Ground state of 26 particles with the logarithmic repulsion −ln r in a 2D harmonic trap

26 identical classical particles move in 2 dimensions, each with the energy U = ρ²/2 at distance ρ from the centre. Each of the 325 pairs adds v = −ln r, with r the straight-line distance. Enclose the lowest energy E₀ over all configurations.

Bounds are rounded outwards (lower ones down, upper ones up). Gaps come from the printed bounds.

The tangent in r² at r = 5.1 gives v ≥ −1.1293 − 0.019224r² (rounded outwards). As Σ_pairs r² ≤ 26 Σρ², each particle is left with U − 0.499824ρ² ≥ 0, and E₀ ≥ −367.1. A regular 26-gon at ρ = 3.54 has the distances 0.853, 1.694, 2.511, 3.29, 4.022, 4.695, 5.299, 5.827, 6.269, 6.62, 6.874, 7.028, 7.08. Unrounded, they give v = 0.1585, −0.5273, −0.9205, −1.191, −1.392, −1.546, −1.668, −1.762, −1.836, −1.890, −1.928, −1.950, −1.957, with U = 6.2658, so E₀ ≤ −290.2.

The best of 600 numerical descents (one mirror line), with its particles grouped by ρ, and with distances and energies from the unrounded positions:
particles | ρ | azimuths φ (°) | nearest r | ΣU | Σv within
3 | 1.02 to 1.04 | 69 187 308 | 1.79 to 1.8 | 1.611 | −1.755
9 | 2.45 to 2.76 | 8 48 89 128 167 209 249 288 329 | 1.65 to 1.77 | 31.526 | −44.940
14 | 4.24 to 4.36 | 0 25 51 76 104 128 153 180 206 232 257 282 308 335 | 1.65 to 1.96 | 129.363 | −151.174
Pairs between rows add −26.281 (1 with 2), −61.253 (1 with 3), −183.790 (2 with 3). The total, verified and rounded up, gives E₀ ≤ −306.693.

Let K(x, x′) = Σ_m K_m(ρ, ρ′) cos m(φ − φ′). If each K_m is a positive semidefinite form in a few functions of ρ, then Σ_ij K, with i = j included, is a sum of squares. Subtracting it and sharing the one-body terms among the pairs gives E₀ ≥ 325 min [v − 2K(x, x′) + W(x) + W(x′)] with W = [U − K(x, x)]/25. With functions adapted to the trial configuration above, a semidefinite program picks K at sampled positions, and the minimum is then bounded rigorously on small cells, and far out by the growth of U. Its dual, the relaxed optimum, is a pair distribution that no configuration need have. The table gives its (uncertified) particle count and mean ρ in zones cut midway between the rows above. Gaps are relative to 26a|v′(a)| = 26.0, with a = 1.76 the median nearest distance.
functions for m = 0, 1, … | relaxed optimum | lower bound | gap | seconds
4 2 2 1 1 | 5.69 at 1.45, 4.02 at 3.03, 16.29 at 4.12 | −315.36 | 33% | 7.8
5 3 2 2 2 1 1 1 | 5.39 at 1.51, 3.61 at 2.78, 17 at 4.01 | −309.66 | 11% | 8.3
6 5 4 4 3 3 2 2 1 1 1 1 | 2.35 at 0.96, 7.82 at 2.38, 15.83 at 4.16 | −307.040 | 1.3% | 9.2
8 7 6 6 5 5 4 4 3 3 3 2 2 2 1 1 1 | 2.97 at 1.05, 8.51 at 2.6, 14.52 at 4.26 | −306.768 | 0.29% | 19
11 9 9 8 8 7 7 6 6 5 5 5 4 4 3 3 3 2 2 2 1 1 1 | 2.99 at 1.04, 8.61 at 2.61, 14.4 at 4.27 | −306.748 | 0.21% | 36

A harmonic costs nothing on a thin ring where its own sum vanishes. On the trial's largest row, the unrounded angles give Σ_ij cos m(φ − φ′) = 0.0003, 0.003, 0.08, 0.0004, 0.05, 0.04, 7×10⁻⁵, 0.04, 0.16, 0.001, 1, 0.08, 0.05, 191.23 for m = 1 to 14. Of the best kernel's gap of 0.055 (with shares from unrounded values), 19% is the trial's Σ_ij K, led by m = 0 (6%) and m = 9 (5%). Passing from sampled positions to whole cells loses 64%, and the rest is pairs above the minimum.

The number n of particles with ρ < 3.5 is 12 in the trial and 11.6 in the best kernel's relaxed optimum. Once n is fixed, pairs with two, one or no particles there can have separate minima. For n = 12 a new kernel gives 66 × (−0.9424847) + 168 × (−0.9437383) + 91 × (−0.9448776) ≥ −306.736. One more kernel is made for n = 0 to 11 together and one for n = 13 to 26 together (88 s in all), and each n takes the best bound from any kernel, the earlier ones included:
n | E, at least
0 to 9 | −306.653
10 | −306.692
11 | −306.733
12 | −306.736
13 | −306.690
14 | −306.632
15 to 26 | −306.573
Bounds above −306.693 rule out all but n = 11 and 12 for a ground state. In all, −306.736 ≤ E₀ ≤ −306.693, a gap of 0.17% against the tangent's 232%.